Gap at charge neutrality of a Dirac cone in a rectangular superlattice with plane group p2mg

In the infinite plane, H = σ·p + U + mσz with p = −i∇ and

U = 0
m = 0.2 + 0.5 C₁ − 0.6 C₂
C₁ = cos y
C₂ = sin x sin y

The coordinates are the phases of the reciprocal basis vectors b₁ and b₂, the second anticlockwise of the first, and energies are in units of ħ|b₁| times the cone's velocity. Reciprocal vectors G = (h, j) have integer entries, and |G|² = h² + 1.5j². Number the bands in order as …, −1, 1, …, continuing from the bare cones. Bound Δ = min E₁(k) − max E₋₁(k).

Bounds, including those on ‖W‖ and |k| below, are rounded outwards (lower ones down, upper ones up). Percentages and bounds on Δ come from the printed numbers.

Subdivision bounds the two entries of W = U + mσz: −0.59 ≤ 0.2 + 0.5 C₁ − 0.6 C₂ ≤ 0.99 and −0.99 ≤ −0.2 − 0.5 C₁ + 0.6 C₂ ≤ 0.59. So ‖W‖ ≤ 0.99.

H has no lowest level, so a truncated matrix A gives no bound by itself. In the window |E| < 0.71, and for |k| ≤ 0.791, an omitted wave keeps a margin d = |G| − 0.791 − 0.99 − 0.71. If every d is positive, the omitted block of H − E has an inverse between ±1/d, even while W is being switched on. So by the Schur complement, with N states kept, bands −1 and 1 lie between levels N/2 and N/2 + 1 of A − R and the same levels of A + R, where R = Σ W|p⟩⟨p|W/d over the omitted states. A bound counts only if it falls inside the window. Where a coarse search puts the edges:

states | least d | E₋₁ at Γ, in A | certified | E₁ at Γ, in A | certified
18 | (√4 − 0.791) − 1.7 ≈ −0.49 | −0.1577 | no bound | 0.1577 | no bound
42 | (√9 − 0.791) − 1.7 ≈ 0.51 | −0.1601 | [−0.1614, −0.1587] | 0.1601 | [0.1587, 0.1614]
102 | (√22 − 0.791) − 1.7 ≈ 2.20 | −0.16014 | [−0.16015, −0.16014] | 0.16014 | [0.16014, 0.16015]

In A, E₋₁ is too high with 18 states, and E₁ is too low with 18 states. The lattice's symmetries, with the spin turned to match and time reversed for each reflection, leave 1/4 of the zone, a quadrilateral with corners Γ = (0, 0), X = (1/2, 0), Y = (0, 1/2) and S = (1/2, 1/2).

k | bare cones | E₋₁ | E₁
Γ | 0, 0 | [−0.161, −0.160] | [0.160, 0.161]
X | −0.50, 0.50 | [−0.512, −0.511] | [0.511, 0.512]
Y | −0.61, 0.61 | [−0.400, −0.399] | [0.399, 0.400]
S | −0.79, 0.79 | [−0.612, −0.611] | [0.611, 0.612]

A is affine in k. On a triangle, the top Ritz value of A + R in the centre's states up to band −1 is convex, and so greatest at a corner. Six triangles give E₋₁ ≤ −0.100:

corners | top Ritz value there
Γ, (0, 1/4), (1/4, 1/4) | −0.100, −0.263, −0.343
Γ, (1/4, 0), (1/4, 1/4) | −0.104, −0.267, −0.341
(0, 1/4), Y, (1/4, 1/4) | −0.275, −0.383, −0.329
(1/4, 0), X, (1/4, 1/4) | −0.280, −0.492, −0.327
(1/4, 1/4), Y, S | −0.360, −0.337, −0.570
(1/4, 1/4), X, S | −0.361, −0.435, −0.568

For E₁, add to A − R a large multiple of the projector on the centre's states up to band −1. By its rank, the least eigenvalue is still at most the level that bounds E₁. That is concave, and so least at a corner. Six triangles give E₁ ≥ 0.100:

corners | least eigenvalue there
Γ, (0, 1/4), (1/4, 1/4) | 0.100, 0.263, 0.343
Γ, (1/4, 0), (1/4, 1/4) | 0.103, 0.267, 0.341
(0, 1/4), Y, (1/4, 1/4) | 0.275, 0.383, 0.329
(1/4, 0), X, (1/4, 1/4) | 0.280, 0.491, 0.326
(1/4, 1/4), Y, S | 0.360, 0.336, 0.570
(1/4, 1/4), X, S | 0.361, 0.434, 0.567

Conversely, E₋₁ ≥ −0.16015 at Γ and E₁ ≤ 0.16015 there too, so Δ ≤ 0.32030. The slack is the distance to that, as a share of its size. Now bisect the worst cell repeatedly, each half keeping its parent's bound if that is better.

triangles | max E₋₁ ≤ | min E₁ ≥ | Δ ≥ | slack | time
6 + 6 | −0.100 | 0.100 | 0.200 | 38% | 0.2 s
24 + 24 | −0.15992 | 0.15992 | 0.31984 | 0.14% | 0.97 s

So 0.31984 ≤ Δ ≤ 0.32030. Discarding the cells whose bounds rule them out puts the maximum within 0.02 of Γ and the minimum within 0.02 of Γ, up to symmetry.